Rotating before bounding: a multi-spin Ising model in a transverse field on a star with three arms

Each site has a spin ½ with Pauli matrices X, Y, Z, and a string is a product of these. Enclose the lowest eigenvalue E₀ of
  (a) H = 3Z₁Z₃Z₄ + 3Z₁Z₂Z₃ + 3Z₁Z₂Z₄ − 4X₁ − 2X₂ − 2X₃ − 2X₄
  (b) H = Z₁Z₃Z₄ + Z₁Z₂Z₃ + 2Z₁Z₂Z₄ − X₁ − 5X₂ − X₃ − X₄

Bounds, including intermediate ones, are rounded outwards (lower ones down, upper ones up). Percentages come from the rounded numbers as printed.

(a) A sum Σ aP of mutually anticommuting strings squares to Σ a², so it is at least −√(Σ a²). Splitting the terms into such groups,
  −4X₁ + 3Z₁Z₂Z₃ ≥ −√(16 + 9) = −5
  −2X₃ + 3Z₁Z₃Z₄ ≥ −√(4 + 9) = −√13
  −2X₄ + 3Z₁Z₂Z₄ ≥ −√(4 + 9) = −√13
  −2X₂ ≥ −2
and E₀ ≥ −7 − 2√13 ≥ −14.2112.

A unitary U = exp(iθG/2) keeps the spectrum but changes this bound, so G and θ can be chosen to improve it. A string P that anticommutes with G becomes U†PU = cP + i·sPG, where c = cos θ and s = sin θ. G = Y₁Z₂Z₃ with c = 0.6, s = 0.8 sends
  3Z₁Z₃Z₄ → 1.8Z₁Z₃Z₄ + 2.4X₁Z₂Z₄, 3Z₁Z₂Z₃ → 1.8Z₁Z₂Z₃ + 2.4X₁, 3Z₁Z₂Z₄ → 1.8Z₁Z₂Z₄ + 2.4X₁Z₃Z₄, −4X₁ → −2.4X₁ + 3.2Z₁Z₂Z₃, −2X₂ → −1.2X₂ − 1.6Y₁Y₂Z₃, −2X₃ → −1.2X₃ − 1.6Y₁Z₂Y₃
and gives H′ = 1.8Z₁Z₃Z₄ + 2.4X₁Z₂Z₄ + 5Z₁Z₂Z₃ + 1.8Z₁Z₂Z₄ + 2.4X₁Z₃Z₄ − 1.2X₂ − 1.6Y₁Y₂Z₃ − 1.2X₃ − 1.6Y₁Z₂Y₃ − 2X₄.
G = Z₁Z₃Y₄ with c = 0.6, s = −0.8 sends
  1.8Z₁Z₃Z₄ → 1.08Z₁Z₃Z₄ − 1.44X₄, 1.8Z₁Z₂Z₄ → 1.08Z₁Z₂Z₄ − 1.44Z₂Z₃X₄, −1.6Y₁Y₂Z₃ → −0.96Y₁Y₂Z₃ − 1.28X₁Y₂Y₄, −1.2X₃ → −0.72X₃ + 0.96Z₁Y₃Y₄, −2X₄ → −1.2X₄ − 1.6Z₁Z₃Z₄
and gives H″ = −0.52Z₁Z₃Z₄ − 2.64X₄ + 2.4X₁Z₂Z₄ + 5Z₁Z₂Z₃ + 1.08Z₁Z₂Z₄ − 1.44Z₂Z₃X₄ + 2.4X₁Z₃Z₄ − 1.2X₂ − 0.96Y₁Y₂Z₃ − 1.28X₁Y₂Y₄ − 0.72X₃ + 0.96Z₁Y₃Y₄ − 1.6Y₁Z₂Y₃.
G = Y₁X₃X₄ with c = 0.6, s = −0.8 sends
  −0.52Z₁Z₃Z₄ → −0.312Z₁Z₃Z₄ − 0.416X₁Y₃Y₄, −1.44Z₂Z₃X₄ → −0.864Z₂Z₃X₄ − 1.152Y₁Z₂Y₃, 2.4X₁Z₃Z₄ → 1.44X₁Z₃Z₄ − 1.92Z₁Y₃Y₄, −0.96Y₁Y₂Z₃ → −0.576Y₁Y₂Z₃ − 0.768Y₂Y₃X₄, 0.96Z₁Y₃Y₄ → 0.576Z₁Y₃Y₄ + 0.768X₁Z₃Z₄, −1.6Y₁Z₂Y₃ → −0.96Y₁Z₂Y₃ + 1.28Z₂Z₃X₄
and gives H‴ = −0.312Z₁Z₃Z₄ − 0.416X₁Y₃Y₄ − 2.64X₄ + 2.4X₁Z₂Z₄ + 5Z₁Z₂Z₃ + 1.08Z₁Z₂Z₄ + 0.416Z₂Z₃X₄ − 2.112Y₁Z₂Y₃ + 2.208X₁Z₃Z₄ − 1.344Z₁Y₃Y₄ − 1.2X₂ − 0.576Y₁Y₂Z₃ − 0.768Y₂Y₃X₄ − 1.28X₁Y₂Y₄ − 0.72X₃.

Grouping again,
  −1.2X₂ + 5Z₁Z₂Z₃ + 2.4X₁Z₂Z₄ ≥ −5.675
  −0.72X₃ − 2.112Y₁Z₂Y₃ − 0.768Y₂Y₃X₄ − 0.416X₁Y₃Y₄ ≥ −2.397
  −0.576Y₁Y₂Z₃ + 0.416Z₂Z₃X₄ − 0.312Z₁Z₃Z₄ ≥ −0.776
  −2.64X₄ + 1.08Z₁Z₂Z₄ + 2.208X₁Z₃Z₄ − 1.28X₁Y₂Y₄ − 1.344Z₁Y₃Y₄ ≥ −4.057
so E₀ ≥ −12.905.

For an upper bound, use the original H and start from the state with X₁ = X₂ = X₃ = X₄ = 1. Apply U in turn for
  G = Y₁Z₃Z₄, c₁ = 12/13, s₁ = −5/13
  G = Z₁Y₂Z₄, c₂ = 12/13, s₂ = −5/13
  G = Z₁Y₂Z₃, c₃ = 24/25, s₃ = −7/25
Only products of the fixed strings have nonzero means in the starting state, so ⟨Z₁Z₃Z₄⟩ = s₁ = −5/13, ⟨Z₁Z₂Z₃⟩ = c₂s₃ = −84/325, ⟨Z₁Z₂Z₄⟩ = s₂c₃ = −24/65, ⟨X₁⟩ = c₁c₂c₃ = 3456/4225, ⟨X₂⟩ = c₂c₃ = 288/325, ⟨X₃⟩ = c₁c₃ = 288/325, ⟨X₄⟩ = c₁c₂ = 144/169. This gives ⟨H⟩ = 3·(−5/13) + 3·(−84/325) + 3·(−24/65) − 4·(3456/4225) − 2·(288/325) − 2·(288/325) − 2·(144/169) ≤ −11.5576.

Hence −12.905 ≤ E₀ ≤ −11.5576, a gap of 12% of the trial energy's depth below the spectrum's mean (at 0). Numerically (uncertified) E₀ ≈ −12.0512, so the lower bound has 63% of the slack.

(b) Grouping the terms,
  −5X₂ + 2Z₁Z₂Z₄ ≥ −√(25 + 4) = −√29
  −X₃ + Z₁Z₂Z₃ ≥ −√(1 + 1) = −√2
  −X₄ + Z₁Z₃Z₄ ≥ −√(1 + 1) = −√2
  −X₁ ≥ −1
and E₀ ≥ −1 − 2√2 − √29 ≥ −9.2136.

G = Z₁Y₂Z₄ with c = 0.96, s = −0.28 sends
  Z₁Z₂Z₃ → 0.96Z₁Z₂Z₃ − 0.28X₂Z₃Z₄, 2Z₁Z₂Z₄ → 1.92Z₁Z₂Z₄ − 0.56X₂, −X₁ → −0.96X₁ + 0.28Y₁Y₂Z₄, −5X₂ → −4.8X₂ − 1.4Z₁Z₂Z₄, −X₄ → −0.96X₄ + 0.28Z₁Y₂Y₄
and gives H′ = Z₁Z₃Z₄ + 0.96Z₁Z₂Z₃ − 0.28X₂Z₃Z₄ + 0.52Z₁Z₂Z₄ − 5.36X₂ − 0.96X₁ + 0.28Y₁Y₂Z₄ − X₃ − 0.96X₄ + 0.28Z₁Y₂Y₄.
G = Y₁Z₃Z₄ with c = 0.6, s = −0.8 sends
  Z₁Z₃Z₄ → 0.6Z₁Z₃Z₄ − 0.8X₁, 0.96Z₁Z₂Z₃ → 0.576Z₁Z₂Z₃ − 0.768X₁Z₂Z₄, 0.52Z₁Z₂Z₄ → 0.312Z₁Z₂Z₄ − 0.416X₁Z₂Z₃, −0.96X₁ → −0.576X₁ − 0.768Z₁Z₃Z₄, −X₃ → −0.6X₃ + 0.8Y₁Y₃Z₄, −0.96X₄ → −0.576X₄ + 0.768Y₁Z₃Y₄
and gives H″ = −0.168Z₁Z₃Z₄ − 1.376X₁ + 0.576Z₁Z₂Z₃ − 0.768X₁Z₂Z₄ − 0.28X₂Z₃Z₄ + 0.312Z₁Z₂Z₄ − 0.416X₁Z₂Z₃ − 5.36X₂ + 0.28Y₁Y₂Z₄ − 0.6X₃ + 0.8Y₁Y₃Z₄ − 0.576X₄ + 0.768Y₁Z₃Y₄ + 0.28Z₁Y₂Y₄.

Grouping again,
  −1.376X₁ + 0.312Z₁Z₂Z₄ + 0.8Y₁Y₃Z₄ ≥ −1.622
  −5.36X₂ + 0.576Z₁Z₂Z₃ − 0.768X₁Z₂Z₄ + 0.28Z₁Y₂Y₄ ≥ −5.453
  −0.6X₃ − 0.416X₁Z₂Z₃ − 0.28X₂Z₃Z₄ + 0.768Y₁Z₃Y₄ ≥ −1.097
  −0.576X₄ + 0.28Y₁Y₂Z₄ − 0.168Z₁Z₃Z₄ ≥ −0.663
so E₀ ≥ −8.835.

For an upper bound, use the original H and start from the state with X₁ = X₂ = X₃ = X₄ = 1. Apply U in turn for
  G = Z₁Y₂Z₄, c₁ = 24/25, s₁ = −7/25
  G = Z₁Y₃Z₄, c₂ = 24/25, s₂ = −7/25
Then ⟨Z₁Z₃Z₄⟩ = s₂ = −7/25, ⟨Z₁Z₂Z₃⟩ = 0, ⟨Z₁Z₂Z₄⟩ = s₁ = −7/25, ⟨X₁⟩ = ⟨X₄⟩ = c₁c₂ = 576/625, ⟨X₂⟩ = c₁ = 24/25, ⟨X₃⟩ = c₂ = 24/25. This gives ⟨H⟩ = −7/25 + 2·(−7/25) − 576/625 − 5·(24/25) − 24/25 − 576/625 = −8.4432.

Hence −8.835 ≤ E₀ ≤ −8.4432, a gap of 4.6% of the trial energy's depth below the spectrum's mean (at 0). Numerically E₀ ≈ −8.5471, so the lower bound has 73% of the slack.